N-representability conditions along a potential curve: starting from 8 electrons in 6 orbitals of AsF at 1.58 Å

We compare three geometries.
A. AsF, with its nuclei 1.58 Å apart along z.
B. AsF, with its nuclei 2.30 Å apart along z.
C. AsF, with its nuclei 3.10 Å apart along z.

We keep 8 electrons in 6 localized RHF/def2-TZVP orbitals, and freeze the other 34. Filled in the mean field: 1 = px(F), 2 = py(F), 3 = σ(As–F), 4 = px(As). Empty: 5 = py(As), 6 = σ*(As–F).

H = Σ h_pq E_pq + ½ Σ (pq|rs)(E_pq E_rs − δ_qr E_ps), where E_pq = a_p†a_q + b_p†b_q, and a and b annihilate up and down electrons. Our bounds are for this finite model, defined by these rounded integrals, with h_pq = h_qp, (pq|rs) = (qp|rs) = (rs|pq) and all others zero. Repulsion integrals under 2 were replaced by their mean field. All energies are in millihartree. H leaves out the nuclear repulsion and the frozen electrons' energy, which change with the geometry, so only the gaps can be compared between geometries. Each integral is given at A/B/C.
h11 = −5116/−4677/−4463, h22 = −4998/−4631/−4453, h33 = −5840/−4589/−4154, h44 = −2402/−2076/−1830, h55 = −2583/−2126/−1833, h66 = −3016/−2707/−2291, h14 = −133/−29/−4, h25 = 530/302/135, h36 = 785/855/836
(11|11) = 893/868/858, (11|22) = 771/771/772, (11|33) = 794/705/688, (11|44) = 271/207/161, (11|55) = 310/219/164, (11|66) = 437/354/269, (22|22) = 817/842/853, (22|33) = 770/696/686, (22|44) = 271/208/161, (22|55) = 324/224/165, (22|66) = 433/353/268, (33|33) = 985/761/692, (33|44) = 318/248/190, (33|55) = 356/258/192, (33|66) = 515/403/299, (44|44) = 387/396/401, (44|55) = 341/346/350, (44|66) = 333/329/328, (55|55) = 383/384/386, (55|66) = 343/327/322, (66|66) = 397/378/358
(12|12) = 41/42/42, (13|13) = 98/48/38, (14|14) = 3/0/0, (15|15) = 3/0/0, (16|16) = 18/10/6, (23|23) = 97/48/38, (24|24) = 2/0/0, (25|25) = 44/13/2, (26|26) = 19/11/6, (34|34) = 5/3/2, (35|35) = 7/4/2, (36|36) = 105/113/97, (45|45) = 22/23/23, (46|46) = 22/20/20, (56|56) = 23/20/20
(11|14) = 5/0/0, (11|25) = −126/−73/−32, (11|36) = −178/−202/−198, (22|14) = 6/0/0, (22|25) = −133/−81/−37, (22|36) = −163/−197/−197, (33|14) = 15/4/0, (33|25) = −101/−55/−26, (33|36) = −193/−184/−181, (44|14) = 0/−3/−2, (44|25) = 18/14/7, (44|36) = 26/48/56, (55|14) = 0/−2/−2, (55|25) = 13/16/9, (55|36) = 10/42/54, (66|14) = 6/0/0, (66|25) = −20/−5/0, (66|36) = −39/−7/22
(12|15) = −11/−6/−2, (12|45) = 2/0/0, (13|16) = −27/−19/−15, (13|34) = 9/3/0, (13|46) = 13/4/0, (14|36) = 2/0/0, (16|34) = 2/0/0, (16|46) = 3/0/0, (23|26) = −21/−18/−15, (23|35) = −14/−3/0, (23|56) = 24/8/2, (24|45) = 5/2/0, (25|36) = 53/32/13, (26|35) = 10/4/0, (26|56) = 5/2/0, (34|46) = 9/8/7, (35|56) = 4/7/7

We want one set of conditions that bounds the energy E of the lowest singlet well at all three geometries. Which are needed where? The variational 2-RDM (two-electron reduced density matrix) lower bound, or bootstrap, is a semidefinite program. Its unknowns are the one- and two-body moments (expectation values), and it minimizes ⟨H⟩ under conditions that the true state meets. The moments that it finds, the minimizer, need not be those of any state. They can be taken real, and averaged over spin rotations and the changes of orbitals' signs that leave H unchanged. We start with the sum rules ⟨N⟩ = 8, ⟨E_pq N⟩ = 8⟨E_pq⟩ and ⟨S²⟩ = 0, and with ⟨O†O⟩ ≥ 0 for every O that removes two electrons (the P condition), adds two (Q) or moves one (G). At each step we try further conditions, going on to larger ones, up to a limit, if none gains much. We shortlist them by their results, and from that list keep the cheapest that lowers the largest gap at least two thirds as much as the best.

For orbital 1, say, α1 = a1†a1, β1 = b1†b1, α1′ = 1 − α1, n1 = E11, m1 = 2 − n1, q1 = n1 − 1, S1 is its spin, and s1 and d1 project on single and double occupation. Numbers are computed in floating point unless they are called proved. Proved bounds are rounded outwards. Unproved energies and gains can be off by 1 in their last digit, as we round them so that they add up. Working uses the printed numbers, an expectation value given without working uses the unrounded moments, and a 0 may be a small number rounded.

The upper bounds come from trial states. Their main configurations are given as the number of electrons in each orbital, with their weights rounded down.
At A, the lowest singlet eigenvector is at −21366.955, with 222200 69.5%, 222020 26.1%, 122120 3.5%, 211211 0.19%, 220202 0.10%, 202220 0.07%.
At B, the lowest singlet eigenvector is at −18060.523, with 222200 53.6%, 222020 41.3%, 122120 2.0%, 220202 0.78%, 220022 0.72%, 221021 0.41%.
At C, the lowest singlet eigenvector is at −16651.933, with 222200 48.2%, 222020 33.8%, 221021 4.6%, 221201 4.5%, 220202 3.2%, 220022 2.8%.

Step 1. P, Q and G leave gaps of 0.570, 0.194 and 1.201.

We look at A. We show a few of the moments, rounded, in units of 10⁻⁴. We mostly pick ones that differ a lot from the trial state's, or that a test below depends on.
moment | meaning | trial state | minimizer
d6 | σ*(As–F) doubly occupied | 21 | 29
m2m4 | holes in py(F) times holes in px(As) | 4 | 23
m4n5 | holes in px(As) times electrons in py(As) | 11226 | 11162
S2·S5 | spin correlation of py(F) and py(As) | −20 | −12
S3·S6 | spin correlation of σ(As–F) and σ*(As–F) | −20 | −17
E52² | a pair from py(F) to py(As) | −472 | −606
E64² | a pair from px(As) to σ*(As–F) | −190 | −346
Against the trial state, the minimizer changes the terms of H that move no electrons by +0.52. Among the others, it saves most on moving a pair from py(F) to py(As) (−0.59), then a pair from px(As) to σ*(As–F) (−0.34), then a pair from σ(As–F) to σ*(As–F) (−0.32).

To find the numbered tests, we scan thousands of simple inequalities at the minimizer, and pick a few that it breaks, favouring short ones with a large estimated gain.

(1) The spin of σ(As–F) can couple to σ*(As–F) only while that holds one electron, and S3·S6 is −¾ in a singlet and ¼ in a triplet. So S3·S6 ≥ −¾ s6.
⟨¾ s6 + S3·S6⟩ = ¾(19) + (−17) = −2.75, which is impossible. The trial state gives 0.8. Mixing in 2.75/3.55 ≈ 77% of the trial state would repair it, so alone it can close at most that much of the gap.

We look at B. The unit is now 10⁻⁵.
moment | meaning | trial state | minimizer
d6 | σ*(As–F) doubly occupied | 1602 | 1722
S2·S4 | spin correlation of py(F) and px(As) | 0 | −269
S3·S4 | spin correlation of σ(As–F) and px(As) | 10 | −274
S4·S6 | spin correlation of px(As) and σ*(As–F) | −11 | 235
E64² | a pair from px(As) to σ*(As–F) | −1563 | −4139
Against the trial state, the minimizer changes the terms of H that move no electrons by +0.113. Among the others, it saves most on moving a pair from px(As) to σ*(As–F) (−0.515).

Erdahl's T2 condition is ⟨O†O + OO†⟩ ≥ 0 for any sum O of products of a creator followed by two annihilators. The three-body terms cancel.
(2) This tests the spins and occupations of σ(As–F), px(As) and σ*(As–F) with the T2 operators u = b6†a3a6 and v = b4†a3a4, writing (u,v) for ⟨u†v + vu†⟩.
(u,u) = ⟨α3α6β6′ + α3′α6′β6⟩ = ⟨α6 − α3′α6 + α3′β6 − α6β6⟩ = 2260 − 2152 + 1582 − 1722 = −32, which is already impossible
(v,v) = ⟨α3α4β4′ + α3′α4′β4⟩ = ⟨α4 − α3′α4 + α3′β4 − α4β4⟩ = 57216 − 1142 + 960 − 55986 = 1048
(u,v) = ⟨−a4†b6†b4a6⟩ = 157
For O = 11u − v, (O,O) = 121(−32) + 1048 − 22(157) = −6278, which is impossible. The trial state gives 1561.

We look at C. The unit is now 10⁻⁴.
moment | meaning | trial state | minimizer
q4 | excess electrons in px(As) | 1589 | 2589
q5 | excess electrons in py(As) | −1389 | −2429
m3n6 | holes in σ(As–F) times electrons in σ*(As–F) | 3433 | 3867
m3q4 | holes in σ(As–F) times excess electrons in px(As) | 116 | −1186
E64² | a pair from px(As) to σ*(As–F) | −338 | −1923
Against the trial state, the minimizer changes the terms of H that move no electrons by −4.21. Among the others, it saves most on moving a pair from px(As) to σ*(As–F) (−3.17).

(3) X = β2′ + α3′ + β3′ − α6 takes integer values, so X(X − 1) ≥ 0.
⟨½X(X − 1)⟩ = ⟨α6 + β2′α3′ + β2′β3′ − β2′α6 + α3′β3′ − α3′α6 − β3′α6⟩ = 1310 + 23 + 23 − 58 + 573 − 1166 − 768 = −63, which is impossible. The trial state gives 37. So alone it can close at most 63/100 ≈ 63% of the gap.

(4) This tests the amplitude for moving a pair from px(As) to py(As) with the T2 operators u = b3†a4b4, v = b3†a5b5 and w = b6†a5b5.
(u,u) = ⟨β3′α4β4 + β3α4′β4′⟩ = ⟨1 − β3′ − α4 − β4 + β3′α4 + β3′β4 + α4β4⟩ = 2806
(v,v) = ⟨β3′α5β5 + β3α5′β5′⟩ = ⟨1 − β3′ − α5 − β5 + β3′α5 + β3′β5 + α5β5⟩ = 6505
(w,w) = ⟨α5β5β6′ + α5′β5′β6⟩ = ⟨β6 + α5β5 − α5β6 − β5β6⟩ = 3182
(u,v) = ⟨a5†b5†b4a4⟩ = −4501
(u,w) = 0
(v,w) = ⟨b6†b3 − b6†b3α5 − b6†b3β5⟩ = 587
For O = 7u + 5v − w, (O,O) = 49(2806) + 25(6505) + 3182 + 70(−4501) − 14(0) − 10(587) = −17639, which is impossible. The trial state gives 12677.

T1 is like T2, but for products of three annihilators. T2′ extends T2 by letting each of its two squares add its own single annihilators, on any of the same orbitals, to O. Braces limit O to some orbitals. Three sets in braces give the orbitals for each of O's three factors. Doublet or quartet limits O to that spin. We can ask that a few orbitals have a positive reduced density matrix, with only the electron numbers and spins that the other orbitals can complete. Its higher moments are new unknowns, shared with any other condition on those orbitals.
A condition's cost is its number of Lagrange multipliers: one for an equation or inequality, and r(r + 1)/2 for each spin block with r rows, which makes 2034 for P, Q and G. Its gain is the rise in the bound when we add it and solve again.
To search for good orbitals for a type of condition, we estimate the gains of many choices at one geometry, solve with up to three of the most promising, and list the best at that geometry. Other candidates may just take the orbitals of a numbered test. In all we solve with 16 conditions, and list 12.
condition | cost | gain at A | gain at B | gain at C | largest gap
(1) alone | 1 | 0.035 | 0.017 | 0.000 | 1.201
(3) alone | 1 | 0.000 | 0.000 | 0.075 | 1.126
(2) with any coefficients | 3 | 0.035 | 0.021 | 0.000 | 1.201
(4) with any coefficients | 6 | 0.000 | 0.000 | 0.235 | 0.966
(1) for every choice of orbitals | 30 | 0.035 | 0.017 | 0.000 | 1.201
T1 on {4,5,6} | 37 | 0.000 | 0.002 | 0.282 | 0.919
T2 on {3,6}†{4,5}{4,5} | 39 | 0.000 | 0.004 | 0.320 | 0.881
T2 on {5,6}†{6}{2,3} | 46 | 0.041 | 0.021 | 0.000 | 1.201
quartet T1 on {1,2,3,4,5} | 55 | 0.000 | 0.000 | 0.000 | 1.201
T2′ on {3}†{4,5}{4,5} | 56 | 0.000 | 0.002 | 0.259 | 0.942
density matrix of {3,4,6} | 91 | 0.050 | 0.025 | 0.479 | 0.722
density matrix of {2,3,6} | 91 | 0.092 | 0.027 | 0.213 | 0.988
We keep T2 on {3,6}†{4,5}{4,5}, and the gaps become 0.570, 0.190 and 0.881.

Step 2. The largest gap is at C.
moment | meaning | trial state | minimizer
d6 | σ*(As–F) doubly occupied | 645 | 905
q4 | excess electrons in px(As) | 1589 | 2485
q5 | excess electrons in py(As) | −1389 | −2367
q4n6 | excess electrons in px(As) times electrons in σ*(As–F) | 73 | −1043
E64² | a pair from px(As) to σ*(As–F) | −338 | −2226

(5) W = 8 S3·S6 + 3 S5·S6 vanishes unless σ*(As–F) has an unpaired electron. If only orbital 3 has one too, W ≥ −6, and if only 5 has, W ≥ −9/4. If both have, W is 11/4 in the quartet and −25/4 or ¾ in the doublets. So W ≥ −(25/4) s6.
⟨(25/4) s6 + 8 S3·S6 + 3 S5·S6⟩ = (25/4)(809) + 8(−645) + 3(−42) ≈ −230, which is impossible. The trial state gives 246. So alone it can close at most 230/476 ≈ 48% of the gap.

(6) X = α4 + β4 + α5 + β5 + α6 − α1′ − 2 takes integer values, so X(X − 1) ≥ 0.
⟨½X(X − 1)⟩ = ⟨3 + 3 α1′ − 2 α4 − 2 β4 − 2 α5 − 2 β5 − 2 α6 − α1′α4 − α1′β4 − α1′α5 − α1′β5 − α1′α6 + α4β4 + α4α5 + β4α5 + α4β5 + β4β5 + α4α6 + β4α6 + α5β5 + α5α6 + β5α6⟩ = 30000 + 3(66) − 2(6242) − 2(6242) − 2(3817) − 2(3817) − 2(1310) − 66 − 0 − 55 − 54 − 16 + 6059 + 165 + 177 + 177 + 165 + 418 + 370 + 3621 + 812 + 840 = −45, which is impossible. The trial state gives 42. So alone it can close at most 45/87 ≈ 52% of the gap.

We solve with 13 conditions, and list 6.
condition | cost | gain at A | gain at B | gain at C | largest gap
(6) alone | 1 | 0.000 | 0.000 | 0.023 | 0.858
(5) alone | 1 | 0.025 | 0.004 | 0.011 | 0.870
T1 on {4,5,6} | 37 | 0.000 | 0.000 | 0.088 | 0.793
quartet T1 on {1,2,3,4,5} | 55 | 0.000 | 0.000 | 0.000 | 0.881
density matrix of {3,5,6} | 91 | 0.063 | 0.024 | 0.212 | 0.669
T2 on {2,3,6}†{3}{2,6} | 99 | 0.056 | 0.019 | 0.029 | 0.852
We keep the density matrix of {3,5,6}, and the gaps become 0.507, 0.166 and 0.669.

Step 3. The largest gap is at C.
moment | meaning | trial state | minimizer
q4 | excess electrons in px(As) | 1589 | 2308
q5 | excess electrons in py(As) | −1389 | −2102
m3q4 | holes in σ(As–F) times excess electrons in px(As) | 116 | −226
q4n6 | excess electrons in px(As) times electrons in σ*(As–F) | 73 | −372
E64² | a pair from px(As) to σ*(As–F) | −338 | −1518

(7) This tests the amplitude for moving a pair from px(As) to σ*(As–F) with the T2 operators u = b4†a3a6, v = b6†a4a6 and w = b6†a3a4.
(u,u) = ⟨α3β4′α6 + α3′β4α6′⟩ = ⟨α6 + α3′β4 − α3′α6 − β4α6⟩ = 1261 + 467 − 1103 − 541 = 84
(v,v) = ⟨α4α6β6′ + α4′α6′β6⟩ = ⟨β6 + α4α6 − α4β6 − α6β6⟩ = 1261 + 534 − 541 − 817 = 437
(w,w) = ⟨α3α4β6′ + α3′α4′β6⟩ = ⟨α4 − α3′α4 + α3′β6 − α4β6⟩ = 6154 − 524 + 668 − 541 = 5757
(u,v) = ⟨−a3†b6†b4a4⟩ = −101
(u,w) = ⟨−a6†b6†b4a4⟩ = 759
(v,w) = ⟨−a6†a3α4 + a6†a3β6⟩ = −698 + (−518) = −1216
For O = 11u − 3v − 2w, (O,O) = 121(84) + 9(437) + 4(5757) − 66(−101) − 44(759) + 12(−1216) = −4197, which is impossible. The trial state gives 6592.

(8) X = α4 + β4 + α5 + β5 + α6 − 2 takes integer values, so X(X − 1) ≥ 0.
⟨½X(X − 1)⟩ = ⟨3 − 2 α4 − 2 β4 − 2 α5 − 2 β5 − 2 α6 + α4β4 + α4α5 + β4α5 + α4β5 + β4β5 + α4α6 + β4α6 + α5β5 + α5α6 + β5α6⟩ = 30000 − 2(6154) − 2(6154) − 2(3949) − 2(3949) − 2(1261) + 5950 + 190 + 192 + 192 + 190 + 534 + 541 + 3775 + 669 + 673 = −28, which is impossible. The trial state gives 40. So alone it can close at most 28/68 ≈ 41% of the gap.

We solve with 17 conditions, and list 10. From a long list like this one we also drop some at random, but never the best of all at that geometry.
condition | cost | gain at A | gain at B | gain at C | largest gap
(8) alone | 1 | 0.000 | 0.000 | 0.018 | 0.651
(7) with any coefficients | 6 | 0.000 | 0.000 | 0.010 | 0.659
T1 on {4,6}{4,6}{2,5,6} | 58 | 0.000 | 0.000 | 0.035 | 0.634
(8) for every choice of orbitals | 60 | 0.000 | 0.000 | 0.018 | 0.651
T2′ on {2,5} | 81 | 0.000 | 0.000 | 0.000 | 0.669
density matrix of {3,4,6} | 91 | 0.031 | 0.007 | 0.075 | 0.594
T1 on {3,5,6}{4,5,6}{4,5,6} | 163 | 0.000 | 0.001 | 0.142 | 0.527
density matrices of {3,4,6} and {4,5,6} | 182 | 0.094 | 0.020 | 0.376 | 0.413
T1 on {3,4,5,6} | 220 | 0.000 | 0.002 | 0.263 | 0.507
T2′ on {4,6}†{3,4}{4,6} | 231 | 0.009 | 0.001 | 0.010 | 0.659
We keep the density matrices of {3,4,6} and {4,5,6}, and the gaps become 0.413, 0.146 and 0.293.

Step 4. The largest gap is at A.
moment | meaning | trial state | minimizer
n5 | electrons in py(As) | 6026 | 6080
m4n5 | holes in px(As) times electrons in py(As) | 11226 | 11310
S4·S5 | spin correlation of px(As) and py(As) | 0 | −9
E41 | an electron from px(F) to px(As) | 1415 | 1440
E52² | a pair from py(F) to py(As) | −472 | −598

We solve with 18 conditions, and list 9.
condition | cost | gain at A | gain at B | gain at C | largest gap
T1 on {4}{2,5}{3,6} | 46 | 0.003 | 0.004 | 0.000 | 0.410
T2′ on {2,5}†{5}{3,6} | 146 | 0.000 | 0.001 | 0.000 | 0.413
quartet T1 | 210 | 0.000 | 0.000 | 0.000 | 0.413
T2 on {2,5,6}†{2}{3,5,6} | 216 | 0.031 | 0.000 | 0.005 | 0.382
T1 on {1,2,3,4} | 220 | 0.000 | 0.000 | 0.000 | 0.413
T2′ on {2,5,6}†{2}{3,5,6} | 396 | 0.031 | 0.000 | 0.005 | 0.382
density matrix of {2,3,5,6} | 507 | 0.239 | 0.059 | 0.148 | 0.174
quartet T2 on {2,3,4,6}†{2,4,5,6}{3,4,5,6} | 820 | 0.072 | 0.021 | 0.005 | 0.341
T1 on {2,3,4,5,6} | 875 | 0.006 | 0.021 | 0.074 | 0.407
We keep the density matrix of {2,3,5,6}, and the gaps become 0.174, 0.087 and 0.145.

Step 5. The largest gap is at A. The unit is now 10⁻⁵.
moment | meaning | trial state | minimizer
m4 | holes in px(As) | 56165 | 56743
n5 | electrons in py(As) | 60259 | 60955
m4n5 | holes in px(As) times electrons in py(As) | 112258 | 113370
E41 | an electron from px(F) to px(As) | 14154 | 14473
E63² | a pair from σ(As–F) to σ*(As–F) | −7764 | −7852

We solve with 21 conditions, and list 8.
condition | cost | gain at A | gain at B | gain at C | largest gap
quartet T1 | 210 | 0.000 | 0.000 | 0.000 | 0.174
T2′ on {1,4,6} | 606 | 0.001 | 0.000 | 0.000 | 0.173
T1 on {1,2,3,4,5} | 875 | 0.000 | 0.000 | 0.000 | 0.174
T2′ on {1,3,4}†{1,4,6}{3,4,6} | 1446 | 0.057 | 0.009 | 0.000 | 0.145
T2′ on {2,3,6}†{4,5,6}{3,4,5,6} | 1711 | 0.000 | 0.000 | 0.048 | 0.174
all of T1 | 2695 | 0.018 | 0.030 | 0.054 | 0.156
T2′ on {1,3,4,6} | 2928 | 0.082 | 0.019 | 0.002 | 0.143
T2 on {1,3,5,6}†{1,4,6}{3,4,5,6} | 3906 | 0.019 | 0.011 | 0.000 | 0.155
We keep T2′ on {1,3,4}†{1,4,6}{3,4,6}, and the gaps become 0.117, 0.078 and 0.145.

Step 6. The largest gap is at C.
moment | meaning | trial state | minimizer
m3q4 | holes in σ(As–F) times excess electrons in px(As) | 1164 | −111
q4n6 | excess electrons in px(As) times electrons in σ*(As–F) | 735 | −812
q5n6 | excess electrons in py(As) times electrons in σ*(As–F) | −706 | 235
E63 | an electron from σ(As–F) to σ*(As–F) | 26474 | 26299
E64² | a pair from px(As) to σ*(As–F) | −3380 | −4501

We solve with 8 conditions, and list 6.
condition | cost | gain at A | gain at B | gain at C | largest gap
quartet T1 | 210 | 0.000 | 0.000 | 0.000 | 0.145
T2′ on {1,3,4,6}†{4,6}{1,3,6} | 1588 | 0.017 | 0.007 | 0.001 | 0.144
all of T1 | 2695 | 0.008 | 0.021 | 0.054 | 0.109
T2′ on {1,3,4,6} | 2928 | 0.025 | 0.010 | 0.002 | 0.143
T2 on {2,3,4,5,6}†{3,4,5,6}{3,4,5,6} | 3705 | 0.001 | 0.000 | 0.064 | 0.116
T2′ on {2,3,4,5,6}†{4,5,6}{3,4,5,6} | 4120 | 0.015 | 0.001 | 0.069 | 0.102
We keep all of T1, and the gaps become 0.109, 0.057 and 0.091.

The non-parallelity error, the largest gap less the smallest, has gone from 1.007 to 0.052. For comparison, P, Q and G would leave 0.422, 0.098 and 0.244 with all of T1 at a cost of 2695, or 0.012, 0.007 and 0.012 with all of T2′ at a cost of 30201.

For the conditions that we kept, the Lagrange multipliers write H as a constant plus terms with nonnegative expectation values (a sum-of-squares certificate, too long to print). Rounding them and the trial states, checking in exact arithmetic and rounding the result outwards proves −21367.065 ≤ E(A) ≤ −21366.955, −18060.581 ≤ E(B) ≤ −18060.523 and −16652.024 ≤ E(C) ≤ −16651.933.
Evaluating the certificate in the trial state shows where the remaining gap at A is, rounded so as to add up: 0.020 in Q, 0.036 in G, 0.016 in the density matrices of {3,4,6} and {4,5,6}, 0.018 in the density matrix of {2,3,5,6}, 0.017 in T2′ on {1,3,4}†{1,4,6}{3,4,6} and 0.002 in all of T1. The other conditions have under 0.001 each.